Free energy of a mixed-spin Heisenberg cluster of six sites

Quantum spins a of size 2 and b, c, d, e, f of size 1/2 have H = ΣJ S·S′ = a·b + a·c + a·d + a·e + a·f + 2 (b·c + b·d + c·d). With ħ and Boltzmann's constant 1, bound F = −T ln Z at T = 2.

Bounds are rounded outwards (lower ones down, upper ones up), and the gaps between them come from the printed numbers.

There are 5 × 2⁵ = 160 states. With X = S(S + 1) = 6 and 3/4, the means mₙ of Hⁿ over them are m₁ = 0, m₂ = ΣJ²XX′/3 = (5×(3/4)×6 + 3×4×(3/4)²)/3 = 39/4 and, with four triangles, abc, abd, acd and bcd, m₃ = (2/3)ΣΠ(JX) − ΣJ³XX′/6 = (2/3)(3×27/4 + 27/8) − 36/6 = 39/4. Exact integer traces give the next ones as 3807/16, 8115/16, 491811/64, 1468341/64.

Adding angular momenta, a·(b + c + d + e + f) ≥ −7 and 2 (b·c + b·d + c·d) ≥ −3/2, so H ≥ −17/2. Parallel spins give the ceiling 13/2.

Z/160 is the mean over the spectrum of φ(x) = exp(−(1/2)x), whose derivatives alternate in sign. A Gauss, Radau or Lobatto rule replaces the spectrum by a few weighted nodes with the same first K moments. It fixes none, one or both of those two ends as nodes, and the others are the roots of an orthogonal polynomial. By Hermite's remainder it overestimates Z if it has a node at −17/2, and otherwise underestimates it.
K = 2: Radau gives (39/328) φ(−17/2) + (289/328) φ(39/34) ≈ 8.336 + 0.497, so F ≥ −14.508.
   Radau gives (13/16) φ(−3/2) + (3/16) φ(13/2) ≈ 1.720 + 0.007, so F ≤ −11.243.
K = 3: Lobatto gives (13/275) φ(−17/2) + 0.8107 φ(−9/14) + (71/500) φ(13/2) ≈ 3.314 + 1.118 + 0.006, so F ≥ −13.131.
   Gauss, from the roots of 4x² − 4x − 39, gives 0.5791 φ((1 − 2√10)/2) + 0.4209 φ((1 + 2√10)/2) ≈ 2.192 + 0.067, so F ≤ −11.780.
K = 4: Radau, from the roots of 104x² − 274x − 819, gives (65/3008) φ(−17/2) + 0.66745 φ(−1.7827) + 0.3109 φ(4.417) ≈ 1.5149 + 1.6275 + 0.0342, so F ≥ −12.462.
   Radau, from the roots of 208x² + 502x − 963, gives 0.35743 φ(−3.6737) + 0.5465 φ(1.260) + (355/3696) φ(13/2) ≈ 2.243 + 0.291 + 0.004, so F ≤ −12.013.
K = 5: Lobatto, from the roots of 42458x² + 42640x − 235035, gives 0.0089967 φ(−17/2) + 0.45772 φ(−2.908) + 0.44793 φ(1.904) + 0.085354 φ(13/2) ≈ 0.631 + 1.959 + 0.173 + 0.003, so F ≥ −12.186.
   Gauss, from the roots of x³ − 1.30845x² − 23.0954x + 3.00739, gives 0.24472 φ(−4.2680) + 0.57724 φ(0.12936) + 0.1780 φ(5.447) ≈ 2.0675 + 0.5411 + 0.0117, so F ≤ −12.076.
K = 6: Radau, from the roots of x³ − 2.936672x² − 18.80566x + 15.82963, gives 0.0046923 φ(−17/2) + 0.335538 φ(−3.57096) + 0.51303 φ(0.77300) + 0.1467 φ(5.735) ≈ 0.3290 + 2.0006 + 0.3486 + 0.0083, so F ≥ −12.127.
   Radau, from the roots of x³ + 2.8961x² − 12.948x − 16.459, gives 0.14990 φ(−4.863) + 0.51043 φ(−1.103) + 0.26703 φ(3.069) + 0.072640 φ(13/2) ≈ 1.705 + 0.886 + 0.058 + 0.003, so F ≤ −12.100.

Twenty traces took <0.01 s. Gaps are relative to −T ln 160 − F, which is 1.96 at the last row's midpoint.
K | F ≥ | F ≤ | gap
6 | −12.127 | −12.100 | 1.4%
7 | −12.1092 | −12.1045 | 0.24%
8 | −12.10667 | −12.10576 | 0.046%
9 | −12.105957 | −12.105863 | 0.0048%
10 | −12.105914 | −12.105897 | 0.00087%
11 | −12.10589915 | −12.10589827 | 4.5×10⁻⁵%
For the lower bound at K = 6, the bond-by-bond floor −12 gives −12.159, and the floor −6.01 from a certified diagonalization gives −12.112.

The susceptibility has χT = tr M²e^(−H/T)/Z, with M = ΣSᶻ. The same rules bound that trace, on the spectrum weighted by M², and it is divided by the opposite bound on Z. The mean of M² over all states is ΣX/3 = 13/4, that of M²H is (2/9)ΣJXX′ = 23/4, and higher powers of H give 643/16, 719/4, 77227/64, 107567/16. With K = 12:
T | F ≥ | F ≤ | χT ≥ | χT ≤
8 | −41.183 | −41.182 | 2.601 | 2.602
4 | −21.401 | −21.400 | 2.092 | 2.093
2 | −12.106 | −12.105 | 1.399 | 1.400
1 | −8.203 | −8.201 | 0.729 | 0.731
1/2 | −6.86 | −6.82 | 0.32 | 0.42